Ising model on the two-sublattice honeycomb lattice, with J₁, J₂, J₂′, J₃ and J₄

The infinite two-sublattice honeycomb lattice consists of the integer points (x, y) with x − y ≡ 1 (type A) or 2 (type B) mod 3, with metric R² = x² + xy + y². Each site has a spin σ = ±1, and H = Σ J σᵢσⱼ, counting each pair once, with couplings labelled by symmetry class.

class | R² | example | pairs per site
1 | 1 | (1,0) to (0,1), A–B | 3/2
2 | 3 | (1,0) to (0,2), A–A | 3/2
2′ | 3 | (2,0) to (0,1), B–B | 3/2
3 | 4 | (1,0) to (−1,0), A–B | 3/2
4 | 7 | (−2,0) to (0,1), A–B | 3

Bound the ground-state energy per site, E₀, for (J₁, J₂, J₂′, J₃, J₄) = (6, −2, 1, −1, −1), (−3, 1, 2, −1, 1) and (5, 1, 2, 3, −2).

With spatial averages C = ⟨σᵢσⱼ⟩, the energy per site is E = (3/2)J₁C₁ + (3/2)J₂C₂ + (3/2)J₂′C₂′ + (3/2)J₃C₃ + 3J₄C₄. An inequality that holds in every state of a small cluster can be averaged over all the cluster's symmetry images. That makes it a linear constraint on these moments in any configuration, periodic or not. Below, a, b, c, … are the values on a cluster's sites, in order, and brackets give the classes of their pairs. Each step adds a constraint that the last optimum violates, and minimizes E again. The steps were picked from a wider search, with the final certificate known.

For (6, −2, 1, −1, −1), E = 9C₁ − 3C₂ + (3/2)C₂′ − (3/2)C₃ − 3C₄. Term by term, E ≥ −18 at the moments (C₁, C₂, C₂′, C₃, C₄) = (−1, 1, −1, 1, 1).
On the triangle a (0,−1), b (1,0), c (2,0) [bc in class 1; ab in 2; ac in 4], ⟨(b+c−a)²⟩ = 3 + 2C₁ − 2C₂ − 2C₄ ≥ 1, as the sum is odd, so L₁ = 1 + C₁ − C₂ − C₄ ≥ 0. It was −2 at the last optimum; now linear programming gives E ≥ −12 at (−1, 1, −1, 1, −1).
On the triangle a (1,0), b (2,0), c (0,1) [ab, ac in 1; bc in 2′], (a+b+c)² ≥ 1 gives L₂ = 1 + 2C₁ + C₂′ ≥ 0. It was −2; now E ≥ −9 at (−1, 1, 1, 1, −1).
On (−1,0), (1,0), (0,1) [bc in 1; ac in 2′; ab in 3], (b+c−a)² ≥ 1 gives L₃ = 1 + C₁ − C₂′ − C₃ ≥ 0. It was −2; now E ≥ −7 at (−1/3, 1, −1/3, 1, −1/3).
On (0,−1), (1,0), (0,1) [bc in 1; ab in 2; ac in 3], (b+c−a)² ≥ 1 gives L₄ = 1 + C₁ − C₂ − C₃ ≥ 0. It was −4/3, but (−1/3, −1/3, −1/3, 1, 1) still reaches −7.
On (1,0), (3,1), (0,2) [ac in 2; ab, bc in 4], (a−b+c)² ≥ 1 gives L₅ = 1 + C₂ − 2C₄ ≥ 0. It was −4/3; now E ≥ −27/4 at (−1/2, 0, 0, 1/2, 1/2).
On a (1,−1), b (1,0), c (2,0), d (−1,1), e (0,2) [ab, bc in 1; bd, be, de in 2; ac in 2′; ad, ce in 3; ae, cd in 4], ⟨(a+b+c−d−e)²⟩ = 5 + 4C₁ − 2C₂ + 2C₂′ − 4C₃ − 4C₄ ≥ 1, so L₆ = 2 + 2C₁ − C₂ + C₂′ − 2C₃ − 2C₄ ≥ 0. It was −1; now E ≥ −33/5 at (−3/5, 1/5, 1/5, 1/5, 1/5).
On (1,−3), (−2,0), (1,0) [all pairs in a further class 5, with R² = 9], (a+b+c)² ≥ 1 gives 1 + 3C₅ ≥ 0. On a (1,0), b (2,0), c (0,1), d (1,2), e (1,3) [ab, ac, de in 1; bc, bd, cd in 2′; ad in 3; be, ce in 4; ae in 5], ⟨(a+b+c−d−e)²⟩ = 5 + 6C₁ − 2C₂′ − 2C₃ − 4C₄ − 2C₅ ≥ 1, so 2 + 3C₁ − C₂′ − C₃ − 2C₄ − C₅ ≥ 0. Adding these two with weights 1 and 3 cancels C₅ and leaves L₇ = 7 + 9C₁ − 3C₂′ − 3C₃ − 6C₄ ≥ 0. It was −4/5; now E ≥ −13/2 at (−2/3, 1/3, 1/3, 0, 0).
The certificate is E + 13/2 = (9/4)L₁ + (9/4)L₂ + (3/8)L₃ + (3/4)L₄ + (1/8)L₇, in which no term is negative. From above, a search of periodic cells suggests σ = −1 only where x − y ≡ 1, 4, 8, 11 mod 12 (8-site cell). Per cell 10 of 12, 4 of 12, 4 of 12, 6 of 12 and 12 of 24 pairs are antiparallel, which matches the optimum, so E₀ = −13/2.
Relative to the ordering energy (a uniformly random configuration’s energy minus this one’s), 13/2, the gap went 177%, 85%, 38%, 7.7%, 7.7%, 3.8%, 1.5%, 0, and dropping one constraint reopens it to 35% (L₁), 54% (L₂), 2.6% (L₃), 3.8% (L₄) or 1.5% (L₇). For general couplings the multipliers are (3J₁ − 6J₂ − 6J₂′ + 9J₃ + 6J₄)/4 on L₁, (3J₁ + 3J₃ + 6J₄)/4 on L₂, (9J₁ − 6J₂ − 18J₂′ + 15J₃ + 30J₄)/8 on L₃, (6J₂′ − 3J₁ − 9J₃ − 6J₄)/4 on L₄ and (2J₂ + 2J₂′ − J₁ − 3J₃ − 6J₄)/8 on L₇. Varying J₄ alone, the proof holds for −11/10 ≤ J₄ ≤ −5/6. Above −5/6 the structure is beaten by σ = +1 on type A and σ = −1 on type B, with moments (−1, 1, 1, −1, −1).

For (−3, 1, 2, −1, 1), E = −(9/2)C₁ + (3/2)C₂ + 3C₂′ − (3/2)C₃ + 3C₄. With L₁ to L₇, E ≥ −27/2 at (1, −1, −1, 1, −1).
On the sites of L₂, (b+c−a)² ≥ 1 gives L₈ = 1 − 2C₁ + C₂′ ≥ 0. It was −2; now E ≥ −9 at (0, −1, −1, 1, −1).
On the sites of L₅, (a+b+c)² ≥ 1 gives L₉ = 1 + C₂ + 2C₄ ≥ 0. It was −2; now E ≥ −6 at (0, −1, −1, 1, 0).
On the sites of L₃, (a−b+c)² ≥ 1 gives L₁₀ = 1 − C₁ + C₂′ − C₃ ≥ 0. It was −1; now E ≥ −9/2 at (1, −1, 1, 1, 0).
On (1,0), (0,1), (0,2) [ab, bc in 1; ac in 2], (a−b+c)² ≥ 1 gives L₁₁ = 1 − 2C₁ + C₂ ≥ 0. It was −2, but (1, 1, 1, 1, −1) still reaches −9/2.
On the sites of L₁, (a−b+c)² ≥ 1 gives L₁₂ = 1 − C₁ − C₂ + C₄ ≥ 0. It was −2, but (1/2, 0, 0, 1/2, −1/2) still reaches −9/2.
On a (1,0), b (2,0), c (0,1), d (0,2), e (1,2) [ab, ac, cd, de in 1; ad in 2; bc, be, ce in 2′; ae, bd in 3], ⟨(b+c+e−a−d)²⟩ = 5 − 8C₁ + 2C₂ + 6C₂′ − 4C₃ ≥ 1, so L₁₃ = 2 − 4C₁ + C₂ + 3C₂′ − 2C₃ ≥ 0. It was −1; now E ≥ −4 at (0, 1/3, −1, −1/3, −2/3).
On (2,0), (0,1), (1,3) [ab in 2′; ac, bc in 4], (a+b+c)² ≥ 1 gives L₁₄ = 1 + C₂′ + 2C₄ ≥ 0. It was −4/3; now E ≥ −15/4 at (1/2, 0, 0, 0, −1/2).
On a (1,0), b (2,0), c (0,1), d (3,1), e (0,2), f (1,2), g (1,3), add these lines, whose means follow the arrows:
  −(ab + ac + ce + ef + fg) → −5C₁
  2ae → 2C₂
  bc − df → 0, in class 2′
  dg − (af + be) → −C₃
  ad + bg + cg + de → 4C₄
Over 2⁷ states the least sum is −4, so L₁₅ = 4 − 5C₁ + 2C₂ − C₃ + 4C₄ ≥ 0. It was −1/2; now E ≥ −51/14 at (3/7, −1/7, −1/7, −1/7, −3/7).
The certificate is E + 51/14 = (3/7)L₈ + (3/7)L₉ + (9/14)L₁₃ + (9/14)L₁₄ + (3/14)L₁₅. Take σ = −1 only where 4x − y ≡ 1, 2, 5, 7, 10, 11 mod 21 (14-site √7×√7 cell). Per cell 6 of 21, 12 of 21, 12 of 21, 12 of 21 and 30 of 42 pairs are antiparallel, which matches the optimum, so E₀ = −51/14.
Relative to the ordering energy, 51/14, the gap went 271%, 147%, 65%, 24%, 24%, 24%, 9.8%, 2.9%, 0, and dropping one constraint reopens it to 24% (L₁₃), 9.8% (L₁₄) or 2.9% (L₁₅). Dropping just L₈ or L₉ costs nothing. As C₄ = −3/7 − (3/14)L₈ − (3/14)L₉ − (1/14)L₁₃ + (3/7)L₁₄ + (1/7)L₁₅, any configuration within ε of E₀ has −3/7 − (1/2)ε ≤ C₄ ≤ −3/7 + (2/3)ε.

For (5, 1, 2, 3, −2), E = (15/2)C₁ + (3/2)C₂ + 3C₂′ + (9/2)C₃ − 6C₄. With L₁ to L₁₅, E ≥ −295/26 at (−9/13, −5/39, 5/13, −1, 17/39).
On a (2,−2), b (3,−2), c (0,−1), d (1,−1), e (3,−1), f (−1,0), g (1,0), k (2,0), l (−1,1), m (0,1), o (2,1), p (0,2), r (1,2), add:
  6(ab + be + cf + fl + or + pr) + 4(dg + gk + gm) + 3(ad + cd + ek + ko + lm + mp) → 66C₁
  7(ae + cl + op) − 4(ac + eo + lp) → 9C₂
  5(bd + bk + df + fm + kr + mr) + dk + dm + km → 33C₂′
  4(ak + bg + cm + de + dl + fg + gr + kp + mo) → 36C₃
  −3(af + bc + bo + er + fp + lr) − 5(am + ck + do + dp + em + kl) → −48C₄
Over 2¹³ states the least sum is −52, so L₁₆ = 52 + 66C₁ + 9C₂ + 33C₂′ + 36C₃ − 48C₄ ≥ 0. It was −508/13; now E ≥ −83/11 at (−20/33, −1, 1, −1, 0).
On a (0,−1), b (1,−1), c (−1,0), d (1,0), e (2,0), f (−1,1), g (0,1), k (2,1), l (−2,2), m (0,2), o (1,2), p (−2,3), r (−1,3), add:
  2(ab + ac + dg + ek + fg + gm + ko + lp + pr) + bd + cf + de + fl + mo + mr → 24C₁
  2(ad + af + dk + fp + km + mp) → 12C₂
  2(bc + eo + lr) − 2(be + cl + or) → 0, in class 2′
  2(ag + bf + cd + do + em + fr + gk + gp + lm) → 18C₃
  −(ae + al + bk + cp + kr + op) − 2(bm + cm + dl + dr + ef + fo) → −18C₄
Over 2¹³ states the least sum is −20, so L₁₇ = 10 + 12C₁ + 6C₂ + 9C₃ − 9C₄ ≥ 0. It was −135/11; now E ≥ −1857/286 at (3/13, 19/39, 1/429, −1, 29/39).
On a (2,−3), b (0,−2), c (2,−2), d (3,−2), e (0,−1), f (1,−1), g (3,−1), k (4,−1), l (−1,0), m (1,0), o (2,0), p (−1,1), r (0,1), s (2,1), t (3,1), u (−2,2), v (0,2), w (1,2), β (−1,3), add:
  6(fm + mo + mr) + 5(cd + dg + el + lp + sw + vw) + 2(cf + ef + go + os + pr + rv) → 60C₁
  4(cg + ep + sv) + 2(cm + em + gm + mp + ms + mv) − 3(ce + gs + pv) → 15C₂
  5(df + do + fl + lr + ow + rw) + ab + fo + fr + kt + or + uβ − (ad + af + bf + bl + dk + ko + lu + ot + ru + rβ + tw + wβ) → 24C₂′
  6(dm + lm + mw) + 4(co + er + fg + fp + ov + rs) → 42C₃
  −(ag + bp + ck + eu + sβ + tv) − 2(am + bm + cl + de + ds + gw + km + lv + mt + mu + mβ + pw) − 3(cr + eo + fs + fv + gr + op) → −48C₄
Over 2¹⁹ states the least sum is −51, so L₁₈ = 17 + 20C₁ + 5C₂ + 8C₂′ + 14C₃ − 16C₄ ≥ 0. It was −784/429; now E ≥ −993/158 at (−27/79, 25/237, 17/237, −41/237, 131/237).
On a cluster of 19 sites, optimized weights (not listed), checked on all 2¹⁹ states, give L₁₉ = 73 + 86C₁ + 12C₂ + 35C₂′ + 48C₃ − 74C₄ ≥ 0. It was −144/79; now E ≥ −1707/274 at (−45/137, −25/411, −17/411, −67/411, 193/411).
On the sites of L₁₇, add:
  6(ab + ac + ek + ko + lp + pr) + 4(dg + fg + gm) + 3(bd + cf + de + fl + mo + mr) → 66C₁
  5(ad + af + dk + fp + km + mp) + df + dm + fm → 33C₂
  7(bc + eo + lr) − 4(be + cl + or) → 9C₂′
  4(ag + bf + cd + do + em + fr + gk + gp + lm) → 36C₃
  −3(ae + al + bk + cp + kr + op) − 5(bm + cm + dl + dr + ef + fo) → −48C₄
Over 2¹³ states the least sum is −52, so L₂₀ = 52 + 66C₁ + 33C₂ + 9C₂′ + 36C₃ − 48C₄ ≥ 0. It was −64/137; now E ≥ −137/22 at (−79/231, −5/231, −5/231, −43/231, 5/11).
The certificate is E + 137/22 = (5/176)L₁₆ + (1/44)L₁₇ + (9/88)L₁₈ + (3/88)L₁₉ + (1/176)L₂₀. Take σ = −1 only at (0,−1), (1,0), (2,0), (−1,1), (1,2), (0,4), with periods (3,−3), (3,3) (12-site cell). Per cell 14 of 18, 8 of 18, 8 of 18, 10 of 18 and 12 of 36 pairs are antiparallel, and the moments are (−5/9, 1/9, 1/9, −1/9, 1/3), so −137/22 ≤ E₀ ≤ −37/6. The gap, (9/88)·(4/9) + (3/88)·(4/9) = 2/33, comes from L₁₈ = 4/9 and L₁₉ = 4/9. The search did not close it.
Relative to the ordering energy, 37/6, the gap went 84%, 22%, 5.3%, 1.9%, 1.0%, 0.98%, and dropping one constraint widens it to 1.8% (L₁₆), 1.2% (L₁₇), 3.3% (L₁₈), 1.9% (L₁₉) or 1.0% (L₂₀). The simpler choice of σ = −1 only where x − y ≡ 1, 2 mod 6 (4-site cell) has moments (1/3, −1/3, −1/3, −1, 1/3), so the certificate's nonzero terms are L₁₆ = 8, L₁₉ = 40/3 and L₂₀ = 8, and it lies (5/176)·8 + (3/88)·(40/3) + (1/176)·8 = 8/11 above the lower bound.

The searches whose results were kept took 4 s.